N-representability conditions along a potential curve: starting from the π electrons of the molecule C=CN=S

We compare three geometries.
A. The molecule C₂H₃NS (SMILES C=CN=S, with its heavy atoms numbered from the left). Bond lengths in Å: C1–C2 1.34; N–S 1.56.
B. The molecule C₂H₃NS, with its C2–N bond stretched from 1.35 to 1.90 Å. Bond lengths in Å: C1–C2 1.34; N–S 1.57.
C. The molecule C₂H₃NS, with its C2–N bond stretched from 1.35 to 2.80 Å. Bond lengths in Å: C1–C2 1.34; N–S 1.57.

We keep 4 electrons in 4 localized RHF/cc-pVDZ orbitals, and freeze the other 34. Filled in the mean field: 1 = π(N–S), 2 = π(C1–C2). Empty: 3 = π*(N–S), 4 = π*(C1–C2).

H = Σ h_pq E_pq + ½ Σ (pq|rs)(E_pq E_rs − δ_qr E_ps), where E_pq = a_p†a_q + b_p†b_q, and a and b annihilate up and down electrons. Our bounds are for this finite model, defined by these rounded integrals, with h_pq = h_qp, (pq|rs) = (qp|rs) = (rs|pq) and all others zero. Repulsion integrals under 15 were replaced by their mean field. All energies are in millihartree. H leaves out the nuclear repulsion and the frozen electrons' energy, which change with the geometry, so only the gaps can be compared between geometries. Each integral is given at A/B/C.
h11 = −1321/−1251/−1172, h22 = −1320/−1213/−1109, h33 = −1102/−1037/−958, h44 = −970/−922/−823, h12 = −113/−26/−4, h13 = −131/−108/−62, h14 = 10/−16/0, h23 = −26/−18/0, h24 = 89/57/33, h34 = 45/36/7
(11|11) = 419/437/434, (11|22) = 237/179/135, (11|33) = 421/441/439, (11|44) = 222/180/137, (22|22) = 429/448/451, (22|33) = 271/189/143, (22|44) = 440/460/462, (33|33) = 469/482/504, (33|44) = 251/190/145, (44|44) = 487/499/500
(12|12) = 18/0/0, (13|13) = 127/142/139, (14|14) = 16/0/0, (23|23) = 35/0/0, (24|24) = 122/135/136, (34|34) = 18/0/0
(11|12) = 32/0/0, (11|13) = 26/36/21, (11|14) = 35/16/0, (11|23) = 53/21/0, (11|24) = −36/−29/−17, (22|13) = 60/36/20, (22|14) = −34/0/0, (22|23) = −46/−24/0, (22|24) = −18/0/0, (22|34) = 32/0/0, (33|12) = 45/0/0, (33|13) = 80/78/92, (33|14) = 29/16/0, (33|23) = 59/24/0, (33|24) = −47/−30/−18, (33|34) = 15/0/0, (44|13) = 48/36/21, (44|14) = −44/−16/0, (44|23) = −56/−26/0, (44|34) = 27/0/0
(12|13) = 34/0/0, (12|23) = 15/0/0, (12|24) = −24/0/0, (13|23) = 16/0/0, (13|34) = 26/0/0, (14|23) = 16/0/0, (14|24) = −17/0/0, (24|34) = −34/0/0

We want one set of conditions that bounds the energy E of the lowest singlet well at all three geometries. Which are needed where? The variational 2-RDM (two-electron reduced density matrix) lower bound, or bootstrap, is a semidefinite program. Its unknowns are the one- and two-body moments (expectation values), and it minimizes ⟨H⟩ under conditions that the true state meets. The moments that it finds, the minimizer, need not be those of any state. They can be taken real, and averaged over spin rotations. We start with the sum rules ⟨N⟩ = 4, ⟨E_pq N⟩ = 4⟨E_pq⟩ and ⟨S²⟩ = 0, and with ⟨O†O⟩ ≥ 0 for every O that removes two electrons (the P condition), adds two (Q) or moves one (G). At each step we try further conditions, going on to larger ones, up to a limit, if none gains much. We shortlist them by their results, and from that list keep the cheapest that lowers the largest gap at least half as much as the best.

For orbital 1, say, α1 = a1†a1, β1 = b1†b1, α1′ = 1 − α1, n1 = E11, and m1 = 2 − n1. Numbers are computed in floating point unless they are called proved. Proved bounds are rounded outwards. Unproved energies and gains can be off by 1 in their last digit, as we round them so that they add up. Working uses the printed numbers, an expectation value given without working uses the unrounded moments, and a 0 may be a small number rounded.

The upper bounds come from trial states. Their main configurations are given as the number of electrons in each orbital, with their weights rounded down.
At A, the lowest singlet eigenvector is at −3578.142, with 2200 90.3%, 0220 4.7%, 2002 2.9%, 1111 0.55%, 0211 0.35%, 1102 0.32%.
At B, the lowest singlet eigenvector is at −3392.226, with 2200 89.4%, 0220 6.2%, 2002 3.7%, 0022 0.25%, 1210 0.12%, 0211 0.02%.
At C, the lowest singlet eigenvector is at −3200.989, with 2200 89.5%, 0220 5.9%, 2002 3.8%, 1210 0.38%, 0022 0.25%.

Step 1. P, Q and G leave gaps of 2.691, 0.216 and 0.010.

We look at A. We show a few of the moments, rounded, in units of 10⁻⁴. We mostly pick ones that differ a lot from the trial state's, or that a test below depends on.
moment | meaning | trial state | minimizer
m1m2 | holes in π(N–S) times holes in π(C1–C2) | 159 | 489
m1n3 | holes in π(N–S) times electrons in π*(N–S) | 2114 | 2194
m1n4 | holes in π(N–S) times electrons in π*(C1–C2) | 278 | 583
m2n3 | holes in π(C1–C2) times electrons in π*(N–S) | 163 | 505
n3n4 | electrons in π*(N–S) times electrons in π*(C1–C2) | 167 | 486
E32² | a pair from π(C1–C2) to π*(N–S) | −378 | −943
E42² | a pair from π(C1–C2) to π*(C1–C2) | −3456 | −3597
Against the trial state, the minimizer changes the terms of H that move no electrons by +2.35. Among the others, it saves most on moving a pair from π(C1–C2) to π*(N–S) (−1.98), then a pair from π(C1–C2) to π*(C1–C2) (−1.71), then a pair from π(N–S) to π*(N–S) (−1.25).
With K = n3 + n4 electrons excited, ⟨K(K − 1)⟩/⟨K⟩ would be 1 for double excitations alone. It is 1.05 in the trial state and 1.42 in the minimizer, whose excitations come in larger bunches.

To find the numbered tests, we scan thousands of simple inequalities at the minimizer, and pick a few that it breaks, favouring short ones with a large estimated gain.

Erdahl's T1 condition is ⟨O†O + OO†⟩ ≥ 0 for any sum O of products of three annihilators. The three-body terms cancel.
(1) This tests the amplitude for moving two electrons from π(C1–C2) and π*(N–S) to π(N–S) and π*(C1–C2) with the T1 operators u = a1b2a3, v = a1b1a4 and w = a2b2a4, writing (u,v) for ⟨u†v + vu†⟩.
(u,u) = ⟨α1β2α3 + α1′β2′α3′⟩ = ⟨α3 + α1′β2′ − α1′α3 − β2′α3⟩ = 572 + 132 − 552 − 120 = 32
(v,v) = ⟨α1β1α4 + α1′β1′α4′⟩ = ⟨α4 + α1′β1′ − α1′α4 − β1′α4⟩ = 417 + 548 − 156 − 135 = 674
(w,w) = ⟨α2β2α4 + α2′β2′α4′⟩ = ⟨α4 + α2′β2′ − α2′α4 − β2′α4⟩ = 417 + 363 − 373 − 375 = 32
(u,v) = ⟨a4†b1†b2a3⟩ = −196
(u,w) = ⟨a2†a4†a3a1⟩ = −19
(v,w) = ⟨a2†b2†b1a1⟩ = 158
For O = 3u + v − w, (O,O) = 9(32) + 674 + 32 + 6(−196) − 6(−19) − 2(158) = −384, which is impossible. The trial state gives 224.

We look at B. The unit is now 10⁻⁵.
moment | meaning | trial state | minimizer
m1m2 | holes in π(N–S) times holes in π(C1–C2) | 1088 | 7840
m2n3 | holes in π(C1–C2) times electrons in π*(N–S) | 1150 | 7966
E32 | an electron from π(C1–C2) to π*(N–S) | −289 | −117
E42² | a pair from π(C1–C2) to π*(C1–C2) | −39263 | −39469
E32m2 | an electron from π(C1–C2) to π*(N–S), times holes in π(C1–C2) | 33 | −221
Against the trial state, the minimizer changes the terms of H that move no electrons by +0.641. Among the others, it saves most on moving an electron from π(C1–C2) to π*(N–S) (−0.515), then a pair from π(C1–C2) to π*(C1–C2) (−0.279).
⟨K(K − 1)⟩/⟨K⟩ is 1.71, against 1.09 in the trial state.

(2) This tests the amplitude for moving an electron from π(C1–C2) to π*(N–S) with the T1 operators u = a2b2a4, v = a2b3a4 and w = b2a3a4.
(u,u) = ⟨α2β2α4 + α2′β2′α4′⟩ = ⟨α4 + α2′β2′ − α2′α4 − β2′α4⟩ = 44
(v,v) = ⟨α2β3α4 + α2′β3′α4′⟩ = ⟨α2′ − α2′β3 − α2′α4 + β3α4⟩ = 39
(w,w) = ⟨β2α3α4 + β2′α3′α4′⟩ = ⟨β2′ − β2′α3 − β2′α4 + α3α4⟩ = 7
(u,v) = ⟨−b3†b2α2′ + b3†b2α4⟩ = 205
(u,w) = ⟨a3†a2β2′ − a3†a2α4⟩ = −192
(v,w) = ⟨−a2†b3†b2a3⟩ = −10
For O = u − v + w, (O,O) = 44 + 39 + 7 − 2(205) + 2(−192) − 2(−10) = −684, which is impossible. The trial state gives 61.

T2 is like T1, but for products of a creator followed by two annihilators. Braces limit O to some orbitals. Three sets in braces give the orbitals for each of O's three factors. Doublet or quartet limits O to that spin.
A condition's cost is its number of Lagrange multipliers: one for an equation or inequality, and r(r + 1)/2 for each spin block with r rows, which makes 424 for P, Q and G. Its gain is the rise in the bound when we add it and solve again.
To search for good orbitals for a type of condition, we estimate the gains of many choices at one geometry, solve with up to three of the most promising, and list the best at that geometry. Other candidates may just take the orbitals of a numbered test. In all we solve with 12 conditions, and list 7.
condition | cost | gain at A | gain at B | gain at C | largest gap
(1) with any coefficients | 6 | 0.463 | 0.000 | 0.000 | 2.228
(1) for every choice of orbitals | 24 | 0.496 | 0.000 | 0.000 | 2.195
(2) for every choice of orbitals | 24 | 0.000 | 0.124 | 0.000 | 2.691
quartet T2 on {1,3,4} | 45 | 0.544 | 0.062 | 0.003 | 2.147
quartet T2 on {1,2,3}†{2,4}{3,4} | 45 | 1.011 | 0.131 | 0.003 | 1.680
quartet T2 on {1,2,3} | 45 | 0.186 | 0.108 | 0.003 | 2.505
doublet T1 on {2}{1,2,4}{2,3,4} | 55 | 1.131 | 0.156 | 0.001 | 1.560
We keep quartet T2 on {1,2,3}†{2,4}{3,4}, and the gaps become 1.680, 0.085 and 0.007.

Step 2. The largest gap is at A. The unit is now 10⁻⁴.
moment | meaning | trial state | minimizer
m1m2 | holes in π(N–S) times holes in π(C1–C2) | 159 | 394
m1n4 | holes in π(N–S) times electrons in π*(C1–C2) | 278 | 501
m2n3 | holes in π(C1–C2) times electrons in π*(N–S) | 163 | 414
m2n4 | holes in π(C1–C2) times electrons in π*(C1–C2) | 1393 | 1477
E41 | an electron from π(N–S) to π*(C1–C2) | −120 | −202
⟨K(K − 1)⟩/⟨K⟩ is 1.30, against 1.05 in the trial state.

(3) This tests the amplitude for moving two electrons from π(C1–C2) and π*(N–S) to π(N–S) and π*(C1–C2) with the T1 operators u = b1a2a4, v = a2a4b4 and w = a2b2a3.
(u,u) = ⟨β1α2α4 + β1′α2′α4′⟩ = ⟨α4 + β1′α2′ − β1′α4 − α2′α4⟩ = 414 + 110 − 118 − 369 = 37
(v,v) = ⟨α2α4β4 + α2′α4′β4′⟩ = ⟨α2′ − α2′α4 − α2′β4 + α4β4⟩ = 402 − 369 − 370 + 380 = 43
(w,w) = ⟨α2β2α3 + α2′β2′α3′⟩ = ⟨α3 + α2′β2′ − α2′α3 − β2′α3⟩ = 577 + 347 − 120 − 87 = 717
(u,v) = ⟨−b4†b1α2′ + b4†b1α4⟩ = −3 + 16 = 13
(u,w) = ⟨−a4†b1†b2a3⟩ = 181
(v,w) = ⟨−a4†b4†b2a3⟩ = −72
For O = 4u − 2v − w, (O,O) = 16(37) + 4(43) + 717 − 16(13) − 8(181) + 4(−72) = −463, which is impossible. The trial state gives 231. Mixing in 463/694 ≈ 67% of the trial state would repair it, so alone it can close at most that much of the gap.

We can ask that a few orbitals have a positive reduced density matrix, with only the electron numbers and spins that the other orbitals can complete. Its higher moments are new unknowns, shared with any other condition on those orbitals.
We solve with 10 conditions, and list 5.
condition | cost | gain at A | gain at B | gain at C | largest gap
(3) alone | 1 | 0.257 | 0.000 | 0.000 | 1.423
density matrix of {1,2} | 15 | 0.000 | 0.000 | 0.000 | 1.680
doublet T1 on {1,2}{1,2}{3,4} | 36 | 0.599 | 0.004 | 0.000 | 1.081
quartet T2 on {2,3,4} | 45 | 0.268 | 0.005 | 0.001 | 1.412
T1 on {2}{3,4}{1,2,4} | 51 | 0.572 | 0.034 | 0.000 | 1.108
We keep doublet T1 on {1,2}{1,2}{3,4}, and the gaps become 1.081, 0.081 and 0.007.

Step 3. The largest gap is at A.
moment | meaning | trial state | minimizer
m1m2 | holes in π(N–S) times holes in π(C1–C2) | 159 | 312
m1n4 | holes in π(N–S) times electrons in π*(C1–C2) | 278 | 443
m2n3 | holes in π(C1–C2) times electrons in π*(N–S) | 163 | 328
E41 | an electron from π(N–S) to π*(C1–C2) | −120 | −244
E41m1 | an electron from π(N–S) to π*(C1–C2), times holes in π(N–S) | 16 | 58

(4) This tests the amplitude for moving an electron from π(N–S) to π*(C1–C2) with the T1 operators u = b1a3a4, v = a1b1a3 and w = a2a3b3.
(u,u) = ⟨β1α3α4 + β1′α3′α4′⟩ = ⟨β1′ − β1′α3 − β1′α4 + α3α4⟩ = 601 − 539 − 98 + 65 = 29
(v,v) = ⟨α1β1α3 + α1′β1′α3′⟩ = ⟨α3 + α1′β1′ − α1′α3 − β1′α3⟩ = 573 + 546 − 542 − 539 = 38
(w,w) = ⟨α2α3β3 + α2′α3′β3′⟩ = ⟨α2′ − α2′α3 − α2′β3 + α3β3⟩ = 393 − 96 − 68 + 513 = 742
(u,v) = ⟨−a4†a1β1′ + a4†a1α3⟩ = −29 + 6 = −23
(u,w) = ⟨−a4†b1†b3a2⟩ = 92
(v,w) = ⟨−a2†b3†b1a1⟩ = 65
For O = 5u + 4v − w, (O,O) = 25(29) + 16(38) + 742 + 40(−23) − 10(92) − 8(65) = −285, which is impossible. The trial state gives 232.

T2′ extends T2 by letting each of its two squares add its own single annihilators, on any of the same orbitals, to O.
We solve with 19 conditions, and list 9.
condition | cost | gain at A | gain at B | gain at C | largest gap
(4) with any coefficients | 6 | 0.047 | 0.007 | 0.000 | 1.034
density matrix of {1,2} | 15 | 0.000 | 0.000 | 0.000 | 1.081
T1 on {2,3,4} | 37 | 0.111 | 0.003 | 0.000 | 0.970
quartet T2 on {1,2,3}†{1,4}{2,4} | 45 | 0.275 | 0.018 | 0.000 | 0.806
T2 on {1,2,4}†{1}{3,4} | 99 | 0.132 | 0.020 | 0.000 | 0.949
T2′ on {1,4}†{1}{2,4} | 115 | 0.023 | 0.000 | 0.000 | 1.058
all of T1 | 220 | 1.023 | 0.064 | 0.001 | 0.058
density matrices of {1,2,4}, {1,3,4} and {2,3,4} | 234 | 0.862 | 0.080 | 0.007 | 0.219
T2 on {1,2,3,4}†{4}{1,2,3} | 378 | 0.583 | 0.028 | 0.001 | 0.498
We keep all of T1, and the gaps become 0.058, 0.017 and 0.006.

The non-parallelity error, the largest gap less the smallest, has gone from 2.681 to 0.052. For comparison, P, Q and G would leave 0.000, 0.000 and 0.000 with all of T2′ at a cost of 2928.

For the conditions that we kept, the Lagrange multipliers write H as a constant plus terms with nonnegative expectation values (a sum-of-squares certificate, too long to print). Rounding them and the trial states, checking in exact arithmetic and rounding the result outwards proves −3578.201 ≤ E(A) ≤ −3578.142, −3392.244 ≤ E(B) ≤ −3392.226 and −3200.995 ≤ E(C) ≤ −3200.989.
Evaluating the certificate in the trial state shows where the remaining gap at A is, rounded so as to add up: 0.022 in P, 0.012 in Q, 0.020 in G and 0.004 in all of T1. The other conditions have under 0.001 each.